NH₃⁹⁺ as an irregular planar cluster: a two-sided bound from Temple's inequality, with the next level bounded by Sturmians

An electron moves around these fixed nuclei, with positions (x, y, z) in bohr:
  1: charge 7 at (0, 0, 0)
  2: charge 1 at (0.03, −0.19, 0)
  3: charge 1 at (−0.14, −0.11, 0)
  4: charge 1 at (0.23, −0.1, 0)
E is the ground-state energy. In atomic units, without the constant repulsion between the nuclei, H = −∇²/2 + V, where V is the sum over the nuclei of −(charge)/(distance from the nucleus). Write Δ for ∇².
A variational calculation with many Gaussians gives E ≈ −37.710 (computed). It guides the search, but the proof does not rely on it. The task is to bound E from both sides, without a basis set. Proved bounds are rounded outwards at each step, and the window comes from the printed bounds.

Let E₁ be the next level among states that are even in z, as the lowest one is. On these states (H − E)(H − E₁) ≥ 0, as no level lies between. For a trial state with mean ⟨H⟩ < E₁ and variance σ² = ⟨H²⟩ − ⟨H⟩², that gives
  ⟨H⟩ − σ²/(E₁ − ⟨H⟩) ≤ E ≤ ⟨H⟩ (Temple's inequality).
E₁ may be replaced by a proved lower bound that is still above ⟨H⟩, but not by a variational estimate, which is too high. So first bound E₁ from below.

Let T = (k² − ∇²)/2. By the Birman–Schwinger principle, H has as many levels below −k²/2 as −kT⁻¹V has eigenvalues above k. For one nucleus of charge Z, that operator's eigenvalues are Z/n, and its eigenfunctions are the Sturmians of shell n, which are hydrogen-like orbitals that all have the exponent k. Keep the shells n ≤ N on each nucleus, and raise its other eigenvalues to Z/(N + 1). In the inner product ⟨f|T|g⟩, that gives
  −kT⁻¹V ≤ C + F,
where the number C is the sum of Z/(N + 1) over the nuclei, and F is the sum of Z(1/n − 1/(N + 1)) times the projection on each shell that is kept. F has finite rank, so its eigenvalues are those of a small matrix of the Sturmians' overlaps. These are polynomials times exponentials, such as (1 + kR) exp(−kR) for two 1s Sturmians a distance R apart. If C plus F's second largest eigenvalue on these states is at most k, then E₁ ≥ −k²/2. Here are the smallest such k, rounded up, as shells are added:
  N | size of the matrix | C | k | F's two largest eigenvalues | −k²/2, rounded down
  1 | 4 | 5.000 | 5.35 | 4.303, 0.349 | −15
  2 | 16 | 3.333 | 5.11 | 5.945, 1.767 | −14
One more step, not shown, raises the bound by less than 5% of its distance from the computed E, so it is not kept. At k = 5.11, the condition was verified in interval arithmetic, which proves E₁ ≥ −14.

Terms that are alike share a coefficient, and are written as sums:
  Σ is over all the nuclei
  Σ_A is over nucleus 1
  Σ_C is over nucleus 3
  Σ_D is over nucleus 4
  Σ_K is over the pair (1, 2), 0.19 apart
  Σ_L is over the pair (1, 3), 0.18 apart
  Σ_M is over the pair (2, 3), 0.19 apart
  Σ_N is over the pair (2, 4), 0.22 apart
  Σ_O is over the pair (1, 4), 0.25 apart
Inside a sum, a is the electron's distance from the first nucleus and b from the second. So |∇a| = 1 and Δa = 2/a, and c = ∇a·∇b is the cosine of the angle between the directions to the two nuclei. Also r² = x² + y² + z².

Now take ψ = P, with P a combination of Slater-like functions, so that Hψ = VP − ΔP/2. The variance is the mean square of Hψ/ψ − ⟨H⟩, the deviation of the local energy. The tables of regions show where that is large, but do not steer the search. Each round scans a fixed list of functions, with exponents and constants sized from the variational calculation, skipping any that are nearly combinations of those in use. Of the candidates that do not raise ⟨H⟩ too far, it keeps the one that gives the least σ². The others shown are sampled afterwards, favouring a low σ² or ⟨H⟩ but leaving out near-ties with the one kept. These rounds are only computed, and the last state is then treated rigorously.

Using the computed E, draw an exponent at random near 0.9√(−2E), and round it. Start with equal orbitals on all the nuclei, P = Σ(exp(−7.8a)).
Then ⟨H⟩ ≈ −31.7 and σ² ≈ 780. Temple's correction is about 780/18 ≈ 43.

Round 1. The variance comes from these regions:
  region | probability | share of σ² | mean deviation there
  within 0.05 of nucleus 1 | 1% | 13% | −80
  within 0.05 of nucleus 2 | 1% | 18% | 80
  within 0.05 of nucleus 3 | 1% | 19% | 80
  within 0.05 of nucleus 4 | 1% | 23% | 110
  in between | 86% | 27% | −2
  over 0.3 from every nucleus | 10% | under 0.5% | −2.1
Some of the candidates have these Laplacians:
  f = Σ_L((a² − b²) exp(−20a)), Δf = Σ_L((−120a + 40b²/a + 400a² − 400b² + 80bc) exp(−20a)).
  f = Σ_K(a exp(−7.8b)), Δf = Σ_K((2/a − 15.6a/b + 60.84a − 15.6c) exp(−7.8b)).
  f = Σ_O(b² exp(−7.8a)), Δf = Σ_O((6 − 15.6b²/a + 60.84b² − 31.2bc) exp(−7.8a)).
  f = Σ_A(exp(−20a)), Δf = Σ_A((400 − 40/a) exp(−20a)).
  f = Σ_O(a exp(−7.8b)), Δf = Σ_O((2/a − 15.6a/b + 60.84a − 15.6c) exp(−7.8b)).
  f = Σ_K(exp(−6.24a − 1.56b)), Δf = Σ_K((−12.48/a − 3.12/b + 2.4336(17 + 8c)) exp(−6.24a − 1.56b)).
With the coefficients that minimize σ² for each of the 90 candidates, the results include:
  function | its coefficient | ⟨H⟩ | σ²
  Σ_L((a² − b²) exp(−20a)) | −12 | −32.40 | 720
  Σ_K(a exp(−7.8b)) | no gain (meaning under about 1%)
  Σ_O(b² exp(−7.8a)) | 96 | −28.38 | 277
  Σ_A(exp(−20a)) | 0.50 | −32.54 | 693
  Σ_O(a exp(−7.8b)) | −1.9 | −32.84 | 735
  Σ_K(exp(−6.24a − 1.56b)) | 120 | −37.43 | 41.6
Keep Σ_K(exp(−6.24a − 1.56b)). Rounded, P = Σ(exp(−7.8a)) + 100 Σ_K(exp(−6.24a − 1.56b)).
Then ⟨H⟩ ≈ −37.4 and σ² ≈ 42. Temple's correction is about 42/23 ≈ 1.8.

Round 2. The variance comes from these regions:
  region | probability | share of σ² | mean deviation there
  within 0.05 of nucleus 1 | 3% | 42% | −16
  within 0.05 of nucleus 2 | 1% | 13% | 23
  within 0.05 of nucleus 3 | 1% | 6% | −16
  within 0.05 of nucleus 4 | under 0.5% | 2% | −13
  in between | 86% | 35% | 0.3
  over 0.3 from every nucleus | 9% | 2% | 2.6
Some of the candidates have these Laplacians:
  f = Σ_N((a − b)² exp(−3.9a − 3.9b)), Δf = Σ_N((4(a − b)/a − 7.8(a − b)²/a − 4(a − b)/b − 7.8(a − b)²/b + 4(1 − c) + 30.42(1 + c)(a − b)²) exp(−3.9a − 3.9b)).
  f = Σ_L(ab exp(−10a − 10b)), Δf = Σ_L((2a/b + 2b/a − 20a(2 + c) − 20b(2 + c) + 2c + 200ab(1 + c)) exp(−10a − 10b)).
  f = Σ_K(exp(−3.9a − 3.9b)), Δf = Σ_K((−7.8/a − 7.8/b + 30.42(1 + c)) exp(−3.9a − 3.9b)).
  f = Σ_L(b exp(−7.8a)), Δf = Σ_L((2/b − 15.6b/a + 60.84b − 15.6c) exp(−7.8a)).
  f = Σ_L(exp(−7.8a)/(0.5 + b)), Δf = Σ_L((−15.6/(a(0.5 + b)) + 60.84/(0.5 + b) − 2/(b(0.5 + b)²) + 15.6c/(0.5 + b)² + 2/(0.5 + b)³) exp(−7.8a)).
With the coefficients that minimize σ² for each of the 89 candidates, the results include:
  function | its coefficient | ⟨H⟩ | σ²
  Σ_N((a − b)² exp(−3.9a − 3.9b)) | −29 | −37.42 | 40.4
  Σ_L(ab exp(−10a − 10b)) | −7300 | −37.44 | 28.6
  Σ_K(exp(−3.9a − 3.9b)) | −11 | −37.64 | 8.55
  Σ_L(b exp(−7.8a)) | 18 | −37.40 | 40.1
  Σ_L(exp(−7.8a)/(0.5 + b)) | 18 | −37.63 | 9.63
Keep Σ_K(exp(−3.9a − 3.9b)). Rounded, P = Σ(exp(−7.8a)) + 35 Σ_K(exp(−6.24a − 1.56b)) − 11 Σ_K(exp(−3.9a − 3.9b)).
Then ⟨H⟩ ≈ −37.64 and σ² ≈ 8.6. Temple's correction is about 8.6/24 ≈ 0.36.

Round 3. The variance comes from these regions:
  region | probability | share of σ² | mean deviation there
  within 0.05 of nucleus 1 | 3% | 34% | −5
  within 0.05 of nucleus 2 | 1% | 11% | −10
  within 0.05 of nucleus 3 | 1% | 1% | −3.2
  within 0.05 of nucleus 4 | under 0.5% | 7% | 9
  in between | 86% | 38% | within ±0.05
  over 0.3 from every nucleus | 9% | 9% | 2.9
Some of the candidates have these Laplacians:
  f = Σ_O((a + b)² exp(−3.9a − 3.9b)), Δf = Σ_O((4(a + b)/a − 7.8(a + b)²/a + 4(a + b)/b − 7.8(a + b)²/b + 4(1 + c) − 31.2(1 + c)(a + b) + 30.42(1 + c)(a + b)²) exp(−3.9a − 3.9b)).
  f = Σ_K((a² − b²) exp(−15a)), Δf = Σ_K((−90a + 30b²/a + 225a² − 225b² + 60bc) exp(−15a)).
  f = r² exp(−7.8√(0.03 + r²)), Δf = (6 + 60.84r⁴/(0.03 + r²) + 7.8r⁴/((0.03 + r²)√(0.03 + r²)) − 54.6r²/√(0.03 + r²)) exp(−7.8√(0.03 + r²)).
  f = Σ_M(exp(−10a − 10b)), Δf = Σ_M((−20/a − 20/b + 200 + 200c) exp(−10a − 10b)).
  f = Σ_K((a − b)² exp(−3.9a − 3.9b)), Δf = Σ_K((4(a − b)/a − 7.8(a − b)²/a − 4(a − b)/b − 7.8(a − b)²/b + 4(1 − c) + 30.42(1 + c)(a − b)²) exp(−3.9a − 3.9b)).
  f = Σ_N(exp(−3.9a − 7.8b)), Δf = Σ_N((−7.8/a − 15.6/b + 15.21(5 + 4c)) exp(−3.9a − 7.8b)).
With the coefficients that minimize σ² for each of the 88 candidates, the results include:
  function | its coefficient | ⟨H⟩ | σ²
  Σ_O((a + b)² exp(−3.9a − 3.9b)) | −4.6 | −37.682 | 7.09
  Σ_K((a² − b²) exp(−15a)) | −36 | −37.659 | 3.17
  r² exp(−7.8√(0.03 + r²)) | −20 | −37.687 | 7.31
  Σ_M(exp(−10a − 10b)) | 2.2 | −37.648 | 7.63
  Σ_K((a − b)² exp(−3.9a − 3.9b)) | 32 | −37.650 | 4.43
  Σ_L(exp(−7.8a)/(0.5 + b)) | 4.8 | −37.678 | 4.53
  Σ_N(exp(−3.9a − 7.8b)) | −0.60 | −37.634 | 8.25
Keep Σ_K((a² − b²) exp(−15a)). Rounded, P = Σ(exp(−7.8a)) + 37 Σ_K(exp(−6.24a − 1.56b)) − 9.5 Σ_K(exp(−3.9a − 3.9b)) − 40 Σ_K((a² − b²) exp(−15a)).
Then ⟨H⟩ ≈ −37.66 and σ² ≈ 3.2. Temple's correction is about 3.2/24 ≈ 0.13.

Round 4. The variance comes from these regions:
  region | probability | share of σ² | mean deviation there
  within 0.05 of nucleus 1 | 3% | 4% | 0.1
  within 0.05 of nucleus 2 | 1% | 2% | −1.8
  within 0.05 of nucleus 3 | 1% | 8% | −6
  within 0.05 of nucleus 4 | under 0.5% | 8% | 5
  in between | 86% | 57% | −0.2
  over 0.3 from every nucleus | 9% | 21% | 2.6
Some of the candidates have these Laplacians:
  f = Σ_M(ab exp(−3.9a − 3.9b)), Δf = Σ_M((2a/b + 2b/a − 7.8a(2 + c) − 7.8b(2 + c) + 2c + 30.42ab(1 + c)) exp(−3.9a − 3.9b)).
  f = Σ_K(exp(−7.8a − 3.9b)), Δf = Σ_K((−15.6/a − 7.8/b + 15.21(5 + 4c)) exp(−7.8a − 3.9b)).
  f = Σ_C(a² exp(−20a)), Δf = Σ_C((6 − 120a + 400a²) exp(−20a)).
With the coefficients that minimize σ² for each of the 87 candidates, the results include:
  function | its coefficient | ⟨H⟩ | σ²
  r² exp(−7.8√(0.03 + r²)) | −22 | −37.700 | 1.93
  Σ_M(ab exp(−3.9a − 3.9b)) | −19 | −37.696 | 1.84
  Σ_K(exp(−7.8a − 3.9b)) | 0.74 | −37.664 | 3.11
  Σ_C(a² exp(−20a)) | −30 | −37.658 | 3.12
Keep Σ_M(ab exp(−3.9a − 3.9b)). Rounded, P = Σ(exp(−7.8a)) + 40 Σ_K(exp(−6.24a − 1.56b)) − 10.6 Σ_K(exp(−3.9a − 3.9b)) − 34 Σ_K((a² − b²) exp(−15a)) − 20 Σ_M(ab exp(−3.9a − 3.9b)).
Then ⟨H⟩ ≈ −37.695 and σ² ≈ 1.8. Temple's correction is about 1.8/24 ≈ 0.075.

Round 5. The variance comes from these regions:
  region | probability | share of σ² | mean deviation there
  within 0.05 of nucleus 1 | 4% | 3% | 0.7
  within 0.05 of nucleus 2 | 1% | 1% | 0.5
  within 0.05 of nucleus 3 | 1% | 5% | −2.5
  within 0.05 of nucleus 4 | under 0.5% | 12% | 5
  in between | 87% | 68% | −0.1
  over 0.3 from every nucleus | 7% | 11% | 0.6
Some of the candidates have these Laplacians:
  f = Σ_L(exp(−3.9a − 3.9b)), Δf = Σ_L((−7.8/a − 7.8/b + 30.42(1 + c)) exp(−3.9a − 3.9b)).
  f = Σ_D(a² exp(−15a)), Δf = Σ_D((6 − 90a + 225a²) exp(−15a)).
  f = Σ_K(ab exp(−3.9a − 3.9b)), Δf = Σ_K((2a/b + 2b/a − 7.8a(2 + c) − 7.8b(2 + c) + 2c + 30.42ab(1 + c)) exp(−3.9a − 3.9b)).
  f = Σ_D(a exp(−20a)), Δf = Σ_D((2/a − 80 + 400a) exp(−20a)).
With the coefficients that minimize σ² for each of the 86 candidates, the results include:
  function | its coefficient | ⟨H⟩ | σ²
  Σ_L(exp(−3.9a − 3.9b)) | 1.6 | −37.698 | 1.39
  Σ_L(b exp(−7.8a)) | −3.5 | −37.702 | 1.57
  Σ_O(a exp(−7.8b)) | −1.4 | −37.698 | 1.43
  Σ_D(a² exp(−15a)) | 17 | −37.694 | 1.79
  Σ_K(ab exp(−3.9a − 3.9b)) | no gain
  Σ_D(a exp(−20a)) | 2.5 | −37.695 | 1.71
Keep Σ_L(exp(−3.9a − 3.9b)). Rounded, P = Σ(exp(−7.8a)) + 48 Σ_K(exp(−6.24a − 1.56b)) − 12 Σ_K(exp(−3.9a − 3.9b)) − 50 Σ_K((a² − b²) exp(−15a)) − 20 Σ_M(ab exp(−3.9a − 3.9b)) + 1.6 Σ_L(exp(−3.9a − 3.9b)).
Then ⟨H⟩ ≈ −37.698 and σ² ≈ 1.4. Temple's correction is about 1.4/24 ≈ 0.058.

Round 6. The variance comes from these regions:
  region | probability | share of σ² | mean deviation there
  within 0.05 of nucleus 1 | 4% | 4% | −0.1
  within 0.05 of nucleus 2 | 1% | 3% | −0.9
  within 0.05 of nucleus 3 | 1% | 4% | −0.2
  within 0.05 of nucleus 4 | under 0.5% | 3% | −0.7
  in between | 86% | 74% | −0.1
  over 0.3 from every nucleus | 8% | 12% | 1.0
Some of the candidates have these Laplacians:
  f = Σ_M(exp(−3.9a − 3.9b)/(a + b)), Δf = Σ_M((−7.8/(a(a + b)) − 7.8/(b(a + b)) + 30.42(1 + c)/(a + b) − 2/(a(a + b)²) − 2/(b(a + b)²) + 15.6(1 + c)/(a + b)² + 4(1 + c)/(a + b)³) exp(−3.9a − 3.9b)).
  f = Σ_O(exp(−3.9a − 3.9b)), Δf = Σ_O((−7.8/a − 7.8/b + 30.42(1 + c)) exp(−3.9a − 3.9b)).
With the coefficients that minimize σ² for each of the 85 candidates, the results include:
  function | its coefficient | ⟨H⟩ | σ²
  Σ_K((a − b)² exp(−3.9a − 3.9b)) | 15 | −37.696 | 1.21
  Σ_M(exp(−3.9a − 3.9b)/(a + b)) | no gain
  Σ_O(exp(−3.9a − 3.9b)) | 2.0 | −37.699 | 1.23
  Σ_K(ab exp(−3.9a − 3.9b)) | −42 | −37.700 | 1.03
  r² exp(−7.8√(0.03 + r²)) | −19 | −37.703 | 1.24
Keep Σ_K(ab exp(−3.9a − 3.9b)). Rounded, P = Σ(exp(−7.8a)) + 43 Σ_K(exp(−6.24a − 1.56b)) − 11 Σ_K(exp(−3.9a − 3.9b)) − 43 Σ_K((a² − b²) exp(−15a)) + 20 Σ_M(ab exp(−3.9a − 3.9b)) + 2.6 Σ_L(exp(−3.9a − 3.9b)) − 42 Σ_K(ab exp(−3.9a − 3.9b)).
Then ⟨H⟩ ≈ −37.699 and σ² ≈ 1.1. Temple's correction is about 1.1/24 ≈ 0.046.
One more round still finds a gain, but only six rounds were planned, so stop here.

For the last state kept, integration with interval arithmetic on boxes, with separate bounds at the nuclei and far away, gives −37.7026 ≤ ⟨H⟩ ≤ −37.6955 and σ² ≤ 1.06. Temple's correction is at most 1.06/23.6 ≤ 0.0450, which proves −37.7476 ≤ E ≤ −37.6955, a window of 0.052.